Certified bond orders and spin correlations of a Möbius ladder with 5 rungs in the Hubbard model

The 10 sites have one orbital each, and the 15 bonds are 1–2–…–10, 1–6, 1–10, 2–7, 3–8, 4–9 and 5–10. The Hamiltonian is H = −t Σ hᵢⱼ + U Σ nᵢ↑nᵢ↓, where hᵢⱼ = Σσ (c†ᵢσ cⱼσ + h.c.) hops along a bond. Here t = 1 and U = 1, so energies are in units of t.

Consider the lowest state of this finite lattice model with 10 electrons and total spin S = Sᶻ = 0, or the equal mixture if there are several. We bound its expectation values of seven local operators X, such as h₁₂, n₁↑n₁↓ and S₁·S₂. A bond's order is ⟨hᵢⱼ⟩/2.

Bounds are rounded outwards (lower ones down, upper ones up). Ratios and percentages come from the printed numbers.

The one-electron levels are ±3, ±1.618 (twice) and ±0.618 (twice), so 10 free electrons close a shell below a gap of 1.236. A Lanczos vector of spin 0 over 63,504 determinants shows that the lowest singlet has ⟨H⟩ ≤ −12.6030, against −12.4442 for the best determinant found, a correlation energy of 0.1588. So that singlet's ⟨X⟩ lies between the least and greatest values over all moments that obey its ceiling on ⟨H⟩, make ⟨A†B⟩ a positive semidefinite matrix, and have ⟨A†Z⟩ = 0 for Z = Σnᵢ − 10 and the total Sᶻ and S⁺. They are also invariant under spin rotations, particle–hole conjugation and the 20 permutations of the sites that preserve H. A and B run over 1, cᵢσ, nᵢ, nᵢ↑nᵢ↓, cᵢ↑cᵢ↓ and the spins Sᵢ and the families below, together with adjoints, spin-rotated images and i ↔ j.

level | added | moments | ⟨H⟩ ≥ | room under the ceiling | room/correlation energy | seconds for all X
1 | nᵢ↓cᵢ↑ on the 10 sites | 29 | −12.7365 | 0.1335 | 84% | 0.6
2 | Sᶻᵢcⱼ↑ + S⁻ᵢcⱼ↓ on the 15 bonds; Sᶻᵢcₖ↑ + S⁻ᵢcₖ↓ on the 20 pairs i, k two bonds apart | 118 | −12.6375 | 0.0345 | 22% | 1.5
3 | nᵢcⱼ↑ on the 15 bonds; c†ⱼ↓cᵢ↑cᵢ↓ on the 15 bonds; c†c and cc on all 45 pairs (the D, Q and G conditions) | 324 | −12.6129 | 0.0099 | 6.2% | 8.4
4 | stationarity conditions, ⟨[H, A†B]⟩ = 0, true of any eigenstate, for A and B of the form cᵢ↑ or nᵢ↓cᵢ↑ | 324 | −12.6127 | 0.0097 | 6.1% | 7.6

Each end of each interval on ⟨X⟩ has its own verified certificate.

X | free electrons | level 1 | level 2 | level 3 | level 4 | symmetry-averaged trial state
h₁₂ | 1.294 | [1.136, 1.291] | [1.236, 1.288] | [1.2596, 1.2833] | [1.2651, 1.2792] | 1.2757
h₁₆ | 0.400 | [0.37, 0.59] | [0.391, 0.452] | [0.3979, 0.4225] | [0.3994, 0.4192] | 0.4056
h₁₂ − h₁₆ | 0.894 | [0.55, 0.91] | [0.787, 0.890] | [0.8384, 0.8830] | [0.8461, 0.8791] | 0.8701
n₁↑n₁↓ | 0.250 | [0.157, 0.232] | [0.196, 0.228] | [0.2075, 0.2243] | [0.2136, 0.2199] | 0.2182
S₁·S₂ | −0.157 | [−0.52, 0.42] | [−0.211, −0.169] | [−0.1995, −0.1806] | [−0.1952, −0.1834] | −0.1881
S₁·S₃ | 0.000 | [−0.42, 0.52] | [−0.015, 0.030] | [0.0030, 0.0221] | [0.0031, 0.0215] | 0.0124
S₁·S₆ | −0.015 | [−0.52, 0.52] | [−0.060, 0.004] | [−0.0386, −0.0080] | [−0.0381, −0.0084] | −0.0210

Level 1 proves that ⟨h₁₂⟩ > ⟨h₁₆⟩ and that the interaction lowers ⟨n₁↑n₁↓⟩. Level 2 proves that the interaction lowers ⟨S₁·S₂⟩. Level 3 proves that the spins on sites 1 and 3 are ferromagnetically correlated. Subtracting level 4's intervals of h₁₂ and h₁₆ would give [0.8459, 0.8798], 1.03 times as wide as bounding the difference itself. Stationarity narrows the intervals by 3% for S₁·S₆ up to 63% for n₁↑n₁↓.

A worse trial state raises the ceiling. At level 3 the interval for h₁₆ then grows like this:

ceiling raised by | room | interval | width/√room
0 | 0.0099 | [0.3979, 0.4225] | 0.25
0.01 | 0.0199 | [0.3946, 0.4306] | 0.26
0.03 | 0.0399 | [0.3898, 0.4438] | 0.27
0.1 | 0.1099 | [0.3766, 0.4809] | 0.31

From the first row to the third, the width goes as the room to the power 0.56.